Bounding an observable with 2-RDM conditions: one N=S bond and two lone pairs of thionitrous acid with its N–O bond stretched to 2.55 Å

Thionitrous acid (HNOS, SMILES SN=O), with its N–O bond stretched from 1.20 to 2.55 Å. It lies in the xy plane. Bond lengths in Å: S–N 1.68. We keep 8 electrons in 6 delocalized RHF/6-31G orbitals, named by their main parts, and freeze the other 24. Filled in the mean field: 1 = σ(S–N) + s(N), 2 = σ(S–N) − s(N), 3 = πz(S–N), 4 = p(N). Empty: 5 = πz*(S–N), 6 = σ*(S–N).

H = Σ h_pq E_pq + ½ Σ (pq|rs)(E_pq E_rs − δ_qr E_ps), where E_pq = a_p†a_q + b_p†b_q, and a and b annihilate up and down electrons. Our bounds are for this finite model, defined by these rounded integrals, with h_pq = h_qp, (pq|rs) = (qp|rs) = (rs|pq) and all others zero. Repulsion integrals under 4 were replaced by their mean field. All energies are in millihartree.
h11 = −4567, h22 = −3841, h33 = −2912, h44 = −3895, h55 = −3800, h66 = −3302, h12 = 31, h14 = 8, h16 = 490, h26 = 371, h35 = 510, h46 = 35
(11|11) = 656, (11|22) = 542, (11|33) = 373, (11|44) = 605, (11|55) = 593, (11|66) = 550, (22|22) = 570, (22|33) = 342, (22|44) = 540, (22|55) = 534, (22|66) = 482, (33|33) = 429, (33|44) = 315, (33|55) = 355, (33|66) = 392, (44|44) = 661, (44|55) = 579, (44|66) = 486, (55|55) = 630, (55|66) = 495, (66|66) = 528
(12|12) = 102, (13|13) = 30, (14|14) = 109, (15|15) = 94, (16|16) = 97, (23|23) = 16, (24|24) = 44, (25|25) = 43, (26|26) = 107, (34|34) = 5, (35|35) = 80, (36|36) = 20, (45|45) = 30, (46|46) = 23, (56|56) = 27
(11|12) = 11, (11|16) = −130, (11|26) = −72, (11|35) = −104, (11|46) = −6, (22|12) = −56, (22|16) = −43, (22|26) = −97, (22|35) = −84, (22|46) = −6, (33|12) = 55, (33|16) = 5, (33|26) = 52, (33|35) = 42, (44|12) = −66, (44|14) = −8, (44|16) = −115, (44|26) = −111, (44|35) = −120, (44|46) = −9, (55|12) = −56, (55|14) = −5, (55|16) = −106, (55|26) = −95, (55|35) = −120, (55|46) = −7, (66|12) = 37, (66|16) = −77, (66|26) = −25, (66|35) = −41
(12|26) = 75, (12|35) = 46, (12|46) = 6, (13|15) = −42, (13|23) = 7, (13|25) = 20, (13|36) = 8, (13|56) = 19, (14|24) = −43, (14|26) = 6, (14|46) = −29, (15|23) = 9, (15|25) = −44, (15|36) = 8, (15|56) = −30, (16|26) = 49, (16|35) = 53, (16|46) = 4, (23|25) = −10, (23|36) = 13, (23|56) = 9, (25|36) = 6, (26|35) = 68, (26|46) = 6, (34|45) = −12, (35|46) = 5

We want two-sided bounds on A = E62, the one-electron density matrix element between orbital 2 and σ*(S–N), in the lowest singlet. Which conditions matter for it? The variational 2-RDM (two-electron reduced density matrix) lower bound, or bootstrap, is a semidefinite program. Its unknowns are the one- and two-body moments (expectation values), and it minimizes ⟨H⟩ under conditions that the true state meets. The moments that it finds, the minimizer, need not be those of any state. They can be taken real, and averaged over spin rotations and the changes of orbitals' signs that leave H unchanged. We start with the sum rules ⟨N⟩ = 8, ⟨E_pq N⟩ = 8⟨E_pq⟩ and ⟨S²⟩ = 0, and with ⟨O†O⟩ ≥ 0 for every O that removes two electrons (the P condition), adds two (Q) or moves one (G). To bound A, we minimize ⟨A⟩ or ⟨−A⟩ instead, with the ceiling ⟨H⟩ ≤ −17922.25, which is just above the energy of the trial state. At each step we try further conditions, going on to larger ones, up to a limit, if none gains much. We shortlist them by their results, and from that list keep the cheapest that narrows the range at least half as much as the best. Tables also give the gain in the energy bound.

For orbital 1, say, α1 = a1†a1, β1 = b1†b1, α1′ = 1 − α1, n1 = E11, m1 = 2 − n1, S1 is its spin, and z1, s1 and d1 project on zero, single and double occupation. A configuration lists the number of electrons in each orbital. We compare with a trial state, here the lowest singlet eigenvector, at −17922.258. Its main configurations, with their weights rounded down, are 222200 91.7%, 211211 2.0%, 221210 1.7%, 220220 1.0%, 222020 0.73%, 202202 0.60%. Numbers are computed in floating point unless they are called proved. Proved bounds are rounded outwards. Unproved energies and gains can be off by 1 in their last digit, as we round them so that they add up. Working uses the printed numbers, an expectation value given without working uses the unrounded moments, and a 0 may be a small number rounded.

The trial state has ⟨A⟩ = 0.0887. Adding λA to H, made Hermitian, would change its energy by λ⟨A⟩ − ½χλ² to second order, with χ = 1.79 per hartree. So actual states with a small extra energy g can shift ⟨A⟩ by about √(2χg). P, Q and G bound the energy by −17925.832, which is g = 3.582 below the ceiling, and that suggests a range of ±0.1132. Diagonalizing H + λA for all λ shows that actual singlet states within that g shift it by −0.1138 and +0.1125 at most.

Step 1. The range is −0.0227 to 0.2040, a width of 0.2267. We always look at the end that is further from the trial state's value. Here that is the upper end, the minimizer of ⟨−A⟩. We show a few of the moments, rounded, in units of 10⁻⁴. We mostly pick ones that differ a lot from the trial state's, or that A or a test below depends on.
moment | meaning | trial state | minimizer
d6 | σ*(S–N) doubly occupied | 106 | 123
m3 | holes in πz(S–N) | 673 | 1075
n5 | electrons in πz*(S–N) | 990 | 1377
S2·S6 | spin correlation of orbital 2 and σ*(S–N) | −174 | −356
S3·S5 | spin correlation of πz(S–N) and πz*(S–N) | −304 | −488
E53 | an electron from πz(S–N) to πz*(S–N) | −1590 | −2343
E62 | an electron from orbital 2 to σ*(S–N) | 887 | 2040
Against the trial state, the minimizer changes the terms of H that move no electrons by +28.15. Among the others, it saves most on moving an electron from orbital 2 to σ*(S–N) (−9.72), then an electron from πz(S–N) to πz*(S–N) (−7.61), then two electrons from orbital 2 and πz(S–N) to πz*(S–N) and σ*(S–N) (−7.02).

In the first two steps we search separately for broken equations ⟨[H, E_pq]⟩ = 0, and may reserve a numbered test for one of them, even if other kinds of test promise more. To find the other numbered tests, we scan thousands of simple inequalities at the minimizer, and pick a few that it breaks, favouring short ones with a large estimated gain.

(1) An eigenstate's energy doesn't change to first order when σ*(S–N) is rotated into orbital 2, so ⟨[H, E26]⟩ = 0. We write out the commutator's largest terms, with the moments as plain numbers, and add the others last.
⟨[H, E26]⟩ = ⟨−695 E62 − 257 E53 + 190 n5 − 43 E62E53 − 72 E62² + 91 m3 − 98 m2 + …⟩ = −695(0.204) − 257(−0.2343) + 190(0.1377) − 43(−0.3174) − 72(−0.1465) + 91(0.1075) − 98(0.074) + (−30.98) ≈ −59.66, which is impossible.

Erdahl's T2 condition is ⟨O†O + OO†⟩ ≥ 0 for any sum O of products of a creator followed by two annihilators. The three-body terms cancel.
(2) This tests the amplitude for moving an electron from orbital 1 to orbital 2 with the T2 operators u = b6†a2a6, v = b5†a2a5 and w = b6†a1a6, writing (u,v) for ⟨u†v + vu†⟩.
(u,u) = ⟨α2α6β6′ + α2′α6′β6⟩ = ⟨½ n6 − d6 + ⅔ S2·S6⟩ = ½(741) − 123 + ⅔(−356) ≈ 10.2
(v,v) = ⟨α2α5β5′ + α2′α5′β5⟩ = ⟨½ n5 − d5 + ⅔ S2·S5⟩ = ½(1377) − 343 + ⅔(46) ≈ 376
(w,w) = ⟨α1α6β6′ + α1′α6′β6⟩ = ⟨½ n6 − d6 + ⅔ S1·S6⟩ = ½(741) − 123 + ⅔(−9) = 241.5
(u,v) = ⟨−a5†b6†b5a6⟩ = ⟨⅔ S5·S6⟩ = ⅔(−86) ≈ −57
(u,w) = ⟨a2†a1α6 − a2†a1β6⟩ = ⟨−⅙ E21n6 − ⅓ E61E26⟩ = −⅙(−212) − ⅓(253) = −49
(v,w) = 0
For O = 6u + v + w, (O,O) = 36(10.2) + 376 + 241.5 + 12(−57) + 12(−49) + 2(0) ≈ −287, which is impossible. The trial state gives 348.

T1 is like T2, but for products of three annihilators. T2′ extends T2 by letting each of its two squares add its own single annihilators, on any of the same orbitals, to O. Braces limit O to some orbitals. Three sets in braces give the orbitals for each of O's three factors. Doublet or quartet limits O to that spin. The Brillouin conditions are ⟨[H, E_pq]⟩ = 0, which holds in any eigenstate.
A condition's cost is its number of Lagrange multipliers: one for an equation or inequality, and r(r + 1)/2 for each spin block with r rows, which makes 2034 for P, Q and G.
To search for good orbitals for a type of condition, we estimate the gains of many choices for the end that we look at, solve with up to three of the most promising, and list the best for that end. Other candidates may just take the orbitals of a numbered test. In all we solve with 16 conditions, and list 8.
condition | cost | energy gain | least ⟨A⟩ | greatest ⟨A⟩ | width
(1) alone | 1 | 0.000 | 0.0282 | 0.1569 | 0.1287
(2) alone | 1 | 0.089 | −0.0213 | 0.2033 | 0.2246
Brillouin conditions | 15 | 0.000 | 0.0499 | 0.1371 | 0.0872
quartet T2 on {1,2,6} | 45 | 0.319 | −0.0155 | 0.1999 | 0.2154
T2′ on {3,4} | 81 | 0.012 | −0.0227 | 0.2036 | 0.2263
T1 on {6}{1,3}{1,2,3,5} | 93 | 0.138 | −0.0213 | 0.2020 | 0.2233
T2 on {5,6}†{1,2}{5,6} | 172 | 0.189 | −0.0192 | 0.2032 | 0.2224
T2′ on {1,2}†{1,6}{2,6} | 231 | 0.227 | −0.0187 | 0.2007 | 0.2194
The Brillouin conditions close 0% of the energy gap, but 62% of the range. We keep (1) alone.

Step 2. We look at the upper end, the minimizer of ⟨−A⟩.
moment | meaning | trial state | minimizer
m3 | holes in πz(S–N) | 673 | 1341
m4 | holes in p(N) | 161 | 114
S3·S5 | spin correlation of πz(S–N) and πz*(S–N) | −304 | −650
E53 | an electron from πz(S–N) to πz*(S–N) | −1590 | −2789
E62 | an electron from orbital 2 to σ*(S–N) | 887 | 1569

(3) An eigenstate's energy doesn't change to first order when πz(S–N) is rotated into πz*(S–N), so ⟨[H, E53]⟩ = 0.
⟨[H, E53]⟩ = ⟨434 E53 − 147 E62E53 − 162 E53² + 257 E62 + 324 S3·S5 − 120 n5 + 81 m3n5 + …⟩ = 434(−0.2789) − 147(−0.3115) − 162(−0.2647) + 257(0.1569) + 324(−0.065) − 120(0.161) + 81(0.1812) + (−23.94) ≈ −41.69, which is impossible.

(4) An odd number of electrons in πz(S–N) leaves a net spin. With Y = m3 − 1 and T = S3 + 2 S4, Y + 2Tz is odd, so its square is at least 1, and averaging over rotations gives 3Y² + 4T² ≥ 3.
⟨Y²⟩ = ⟨1 − m3 + 2 z3⟩ = 10000 − 1341 + 2(218) = 9095
⟨T²⟩ = ⟨¾ s3 + 3 s4 + 4 S3·S4⟩ = ¾(906) + 3(5) + 4(−11) = 650.5
⟨3Y² + 4T² − 3⟩ = 3(9095) + 4(650.5) − 30000 = −113, which is impossible. The trial state gives 22.7.

The stability condition is ⟨[O†, [H, O]]⟩ ≥ 0 for every combination O of the E_pq, which keeps N and S and so can't lower the energy.
We solve with 17 conditions, and list 9.
condition | cost | energy gain | least ⟨A⟩ | greatest ⟨A⟩ | width
(3) alone | 1 | 0.000 | 0.0489 | 0.1384 | 0.0895
(4) alone | 1 | 0.012 | 0.0282 | 0.1567 | 0.1285
Brillouin conditions | 15 | 0.000 | 0.0499 | 0.1371 | 0.0872
(4) for every choice of orbitals | 30 | 0.012 | 0.0282 | 0.1567 | 0.1285
T2 on {1,2} | 39 | 0.057 | 0.0293 | 0.1566 | 0.1273
T2 on {3,5}†{3,5}{1,2,6} | 378 | 0.288 | 0.0304 | 0.1530 | 0.1226
T1 on {1,5}{1,2,3,5}{2,3,5,6} | 510 | 0.209 | 0.0291 | 0.1539 | 0.1248
T2′ on {3,6}†{5,6}{2,3,6} | 520 | 0.238 | 0.0296 | 0.1547 | 0.1251
stability condition | 666 | 0.000 | 0.0282 | 0.1569 | 0.1287
We keep (3) alone.

Step 3. We look at the upper end, the minimizer of ⟨−A⟩.
moment | meaning | trial state | minimizer
m3 | holes in πz(S–N) | 673 | 1322
n5 | electrons in πz*(S–N) | 990 | 1570
m3n5 | holes in πz(S–N) times electrons in πz*(S–N) | 918 | 2003
E53 | an electron from πz(S–N) to πz*(S–N) | −1590 | −2174
E62 | an electron from orbital 2 to σ*(S–N) | 887 | 1384

We can ask that a few orbitals have a positive reduced density matrix, with only the electron numbers and spins that the other orbitals can complete. Its higher moments are new unknowns, shared with any other condition on those orbitals. A triangle inequality says that the probabilities of an occupation pattern on three spin orbitals and of its opposite have a nonnegative sum.
We solve with 17 conditions, and list 9.
condition | cost | energy gain | least ⟨A⟩ | greatest ⟨A⟩ | width
Brillouin conditions | 15 | 0.000 | 0.0499 | 0.1371 | 0.0872
density matrices of {1,2,6} and {2,3,6} | 182 | 0.964 | 0.0558 | 0.1316 | 0.0758
T1 on {2,3,5,6} | 220 | 0.123 | 0.0493 | 0.1375 | 0.0882
all triangle inequalities | 440 | 0.012 | 0.0489 | 0.1383 | 0.0894
density matrix of {1,2,3,6} | 507 | 1.420 | 0.0587 | 0.1273 | 0.0686
T1 on {1,3,5}{1,2,5,6}{2,3,5,6} | 796 | 0.339 | 0.0503 | 0.1350 | 0.0847
T1 on {1,2,3,5,6} | 875 | 0.367 | 0.0508 | 0.1346 | 0.0838
density matrices of {1,2,3,6} and {2,3,5,6} | 1014 | 1.966 | 0.0625 | 0.1205 | 0.0580
T2 on {1,2,3,5,6}†{2,3}{1,2,6} | 1865 | 0.716 | 0.0527 | 0.1316 | 0.0789
The Brillouin conditions close 0% of the energy gap, and 3% of the range. We keep the density matrix of {1,2,3,6}.

Step 4. We look at the upper end, the minimizer of ⟨−A⟩. The unit is now 10⁻⁵.
moment | meaning | trial state | minimizer
m3 | holes in πz(S–N) | 6734 | 11460
m4 | holes in p(N) | 1614 | 1160
n5 | electrons in πz*(S–N) | 9900 | 13937
E53 | an electron from πz(S–N) to πz*(S–N) | −15904 | −20595
E62 | an electron from orbital 2 to σ*(S–N) | 8875 | 12727

(5) This tests the amplitude for moving an electron from πz(S–N) to πz*(S–N) with the T2 operators u = b4†a3a4 and v = b4†a4a5.
(u,u) = ⟨α3α4β4′ + α3′α4′β4⟩ = ⟨½ m4 − z4 + ⅔ S3·S4⟩ = ½(1160) − 561 + ⅔(−18) = 7
(v,v) = ⟨α4β4′α5 + α4′β4α5′⟩ = ⟨½ m4 − z4 + ⅔ S4·S5⟩ = ½(1160) − 561 + ⅔(−40) ≈ −7.7, which is already impossible
(u,v) = ⟨a5†a3α4′ − a5†a3β4′⟩ = ⟨−⅙ E53m4 + ⅓ E54E43⟩ = −⅙(−53) + ⅓(67) ≈ 31
For O = u − v, (O,O) = 7 + (−7.7) − 2(31) ≈ −63, which is impossible. The trial state gives 19.4.

(6) The spin of orbital 1 can couple to p(N) only while that holds one electron, and S1·S4 is −¾ in a singlet and ¼ in a triplet. So S1·S4 ≤ ¼ s4.
⟨¼ s4 − S1·S4⟩ = ¼(37) − 33 = −23.75, which is impossible. The trial state gives 5.8.

We solve with 21 conditions, and list 10. From a long list like this one we also drop some at random, but never the best of all for that end.
condition | cost | energy gain | least ⟨A⟩ | greatest ⟨A⟩ | width
T2 on {4}†{4}{3,5} | 13 | 0.006 | 0.0588 | 0.1272 | 0.0684
density matrix of {1,4} | 15 | 0.008 | 0.0587 | 0.1272 | 0.0685
Brillouin conditions | 15 | 0.006 | 0.0602 | 0.1261 | 0.0659
(6) for every choice of orbitals | 30 | 0.009 | 0.0588 | 0.1272 | 0.0684
T2 on {3,4,5} | 423 | 0.007 | 0.0590 | 0.1272 | 0.0682
density matrix of {2,3,5,6} | 507 | 0.546 | 0.0625 | 0.1205 | 0.0580
T2′ on {3,5}†{3,5}{1,2,4,6} | 1126 | 0.278 | 0.0608 | 0.1244 | 0.0636
quartet T2 on {1,2,3,5,6} | 1275 | 0.712 | 0.0642 | 0.1196 | 0.0554
all of T1 | 2695 | 0.432 | 0.0615 | 0.1220 | 0.0605
T2 on {1,2,3,4,5,6}†{1,2,3,5,6}{1,2,3,5,6} | 13155 | 0.831 | 0.0652 | 0.1170 | 0.0518
We keep the density matrix of {2,3,5,6}.

Step 5. We look at the upper end, the minimizer of ⟨−A⟩. The unit is now 10⁻⁴.
moment | meaning | trial state | minimizer
m3 | holes in πz(S–N) | 673 | 1065
m4 | holes in p(N) | 161 | 123
n5 | electrons in πz*(S–N) | 990 | 1323
E53 | an electron from πz(S–N) to πz*(S–N) | −1590 | −1967
E62 | an electron from orbital 2 to σ*(S–N) | 887 | 1205

(7) W = S3·S4 − 3 S1·S4 vanishes unless p(N) has an unpaired electron. If only orbital 3 has one too, W ≥ −¾, and if only 1 has, W ≥ −¾. If both have, W is −½ in the quartet and ½ ± ½√13 in the doublets. So, rounding down, W ≥ −(11/8) s4.
⟨(11/8) s4 + S3·S4 − 3 S1·S4⟩ = (11/8)(6) + (−7) − 3(5) = −13.75, which is impossible. The trial state gives 2.9.

We solve with 22 conditions, and list 10.
condition | cost | energy gain | least ⟨A⟩ | greatest ⟨A⟩ | width
Brillouin conditions | 15 | 0.023 | 0.0640 | 0.1196 | 0.0556
(7) for every choice of orbitals | 120 | 0.007 | 0.0625 | 0.1204 | 0.0579
density matrices of {1,2,4}, {1,3,4}, {1,4,5} and {1,4,6} | 364 | 0.124 | 0.0633 | 0.1191 | 0.0558
T2′ on {1,2,4} | 606 | 0.018 | 0.0626 | 0.1202 | 0.0576
T2 on {1,2,5}†{1,5,6}{2,3,5} | 1626 | 0.162 | 0.0634 | 0.1186 | 0.0552
doublet T1 | 2485 | 0.205 | 0.0642 | 0.1183 | 0.0541
all of T1 | 2695 | 0.205 | 0.0642 | 0.1183 | 0.0541
T2 on {1,2,3,5}†{1,3,6}{1,2,3,5,6} | 4236 | 0.344 | 0.0652 | 0.1167 | 0.0515
T2′ on {1,2,3,5,6}†{1,2,3,6}{1,2,3,5,6} | 9790 | 0.868 | 0.0701 | 0.1086 | 0.0385
T2′ on {1,2,3,5,6} | 10455 | 0.951 | 0.0712 | 0.1075 | 0.0363
We keep T2′ on {1,2,3,5,6}†{1,2,3,6}{1,2,3,5,6}.

Step 6. We look at the upper end, the minimizer of ⟨−A⟩.
moment | meaning | trial state | minimizer
m3 | holes in πz(S–N) | 673 | 897
n5 | electrons in πz*(S–N) | 990 | 1196
E53 | an electron from πz(S–N) to πz*(S–N) | −1590 | −1816
E62 | an electron from orbital 2 to σ*(S–N) | 887 | 1086
E53² | a pair from πz(S–N) to πz*(S–N) | −2070 | −2533

We solve with 13 conditions, and list 8.
condition | cost | energy gain | least ⟨A⟩ | greatest ⟨A⟩ | width
Brillouin conditions | 15 | 0.151 | 0.0726 | 0.1059 | 0.0333
all triangle inequalities | 440 | 0.000 | 0.0701 | 0.1086 | 0.0385
density matrix of {1,2,4,6} | 507 | 0.151 | 0.0719 | 0.1063 | 0.0344
T2 on {2,4,6}†{3,5}{1,2,4} | 837 | 0.015 | 0.0702 | 0.1084 | 0.0382
T2 on {1,2,4,6}†{1,4,6}{2,4,6} | 1896 | 0.044 | 0.0707 | 0.1080 | 0.0373
all of T1 | 2695 | 0.071 | 0.0708 | 0.1075 | 0.0367
T2′ on {1,2,4}†{2,4,5,6}{1,3,4,5,6} | 6468 | 0.049 | 0.0707 | 0.1078 | 0.0371
T2 on {1,2,3,4,5}†{1,2,3,5}{2,3,4,5,6} | 14575 | 0.134 | 0.0715 | 0.1065 | 0.0350
We keep the Brillouin conditions.

For comparison, we add whole conditions to P, Q and G in place of ours.
condition | cost | energy gap | width | width with the Brillouin conditions too
all of T1 | 2695 | 2.710 | 0.1972 | 0.0749
all of T2′ | 30201 | 0.351 | 0.0715 | 0.0254

For the conditions that we kept, the Lagrange multipliers write A and −A as constants plus terms with nonnegative expectation values (sum-of-squares certificates, too long to print). Rounding them and the trial state, checking in exact arithmetic and rounding the result outwards proves 0.0725 ≤ ⟨A⟩ ≤ 0.1060.